Stark shift of 1,1-dichloro-1,3-butadiene at 1 kV/cm

Treat 1,1-dichloro-1,3-butadiene (SMILES C=CC=C(Cl)Cl), with the dihedral C–C–C–C near 180°, as a rigid rotor with principal axes a, b and c, ignoring nuclear spin and any torsion or inversion (whose tunnelling can average away a component of a real dipole). Its calculated dipole (B3LYP/def2-SVPD) is 1.56 D along the a axis and 0.51 D along the b axis. With no angular momentum about the field, a state is a function of the field's direction n = (x, y, z) in the frame (a, b, c). In GHz, with its rounded rotational constants, a coupling of 0.5034 per D·kV/cm and L = −i n×∇ on the unit sphere,

H = 3.44 L_x² + 1.4 L_y² + 0.994 L_z² − 0.785x − 0.257y.

Bound its lowest eigenvalue E, and how well 1 kV/cm orients the dipole. All claims are about this model, not about experiment.

Bounds, including derived ones and any figure marked "at least", are rounded outwards (lower ones down, upper ones up), and the field term's minimum is rounded down. Gaps and percentages come from the printed bounds.

The field term alone gives E ≥ −0.825999. To use the kinetic energy, take Barta's bound E ≥ min Hψ/ψ with ψ = exp(k·n). The linear part of this local energy is (2.394k_x − 0.785)x + (4.434k_y − 0.257)y, when k_z = 0, and the rest is −3.44(n×k)_x² − 1.4(n×k)_y² − 0.994(n×k)_z². Cancelling the linear part, with k ≈ (0.328, 0.058, 0), proves E ≥ −0.1621. The better choice k = (0.3, 0.055, 0) has

Hψ/ψ ≈ −0.0668x − 0.01313y − 0.00301x² + 0.0328xy − 0.08946y² − 0.13641z².

Add 0.1365(x² + y² + z² − 1), which is zero, and complete the squares:

0.1335(x + 0.1229y − 0.2502)² + 0.04502(y − 0.05467)² + 9.4×10⁻⁵ z² − 0.14499.

Done in exact fractions, this gives E ≥ −0.1450.

From above, k = (0.32, 0.057, 0) has |⟨n⟩| = coth 2|k| − 1/(2|k|) = 0.210822, with |k| = 0.325037, and energy (0.210822/0.325037)(1.197·0.32² + 2.217·0.057² − 0.785·0.32 − 0.257·0.057). Hence E ≤ −0.08825.

For a convergent ladder, keep the spherical harmonics up to J, and within the rest replace the field term by its minimum, about −0.825999. That lowers H and leaves only shell J + 1 coupled; higher shells lie above 0.994(J + 2)(J + 3) − 0.825999. At J = 0 the coupled levels solve E = −0.785²/[3(1.5680 − E)] − 0.257²/[3(3.6080 − E)], the rest of shell 1 lies at 4.0140, and the bound is the least of all these.

J | lower | Ritz (upper) | gap/|E| | time
0 | −0.13 | 0 | 147% | 4 ms
1 | −0.08856 | −0.08764 | 1.0% | 4 ms
2 | −0.0884509 | −0.0884494 | 0.0017% | 5 ms
3 | −0.088450762 | −0.088450760 | 2.3×10⁻⁶% | 6 ms

So the exponentials miss E by 64% from below and 0.23% from above, and the ladder passes them at J = 0 and J = 2. Second-order perturbation theory, −(0.785²/2.394 + 0.257²/4.434)/3 = −0.09077, is too low by at least 0.0023. Harmonic libration about the field, with quanta 1.281 and 1.625, gives half their sum less 0.825999, or 0.627, too high by at least 0.71. Taken alone, the dipole along a gives [−0.083672, −0.083671] and the dipole along b gives [−0.0049616, −0.0049615]; their sum is too low by at least 0.00018.

E is concave in the field, and its slope against the relative field is −√(0.785² + 0.257²)⟨cos⟩, for the angle between dipole and field. At 0.99 and 1.01 kV/cm it is at least −0.086734 and −0.090184, against at most −0.08845 midway. So (−0.086734 + 0.08845)/0.01 ≤ √(0.785² + 0.257²)⟨cos⟩ ≤ (−0.08845 + 0.090184)/0.01, and for 1,1-dichloro-1,3-butadiene ⟨cos⟩ lies in [0.2077, 0.2100]. The last Ritz state has ⟨n⟩ = (0.208, 0.037, 0), uncertified, for a dipole along (0.95, 0.311, 0). The next eigenvalue of this H, 2.394 above E without a field, lies in [2.440671, 2.440672] by the last row's matrices, which is 2.52912 to 2.52913 above it.

Gaps and ratios use the printed bounds unless stated. Intermediate decimals and uncertified values are each rounded from full precision. The comparisons with E use the table's best bounds, which are tighter than the worked exponentials'.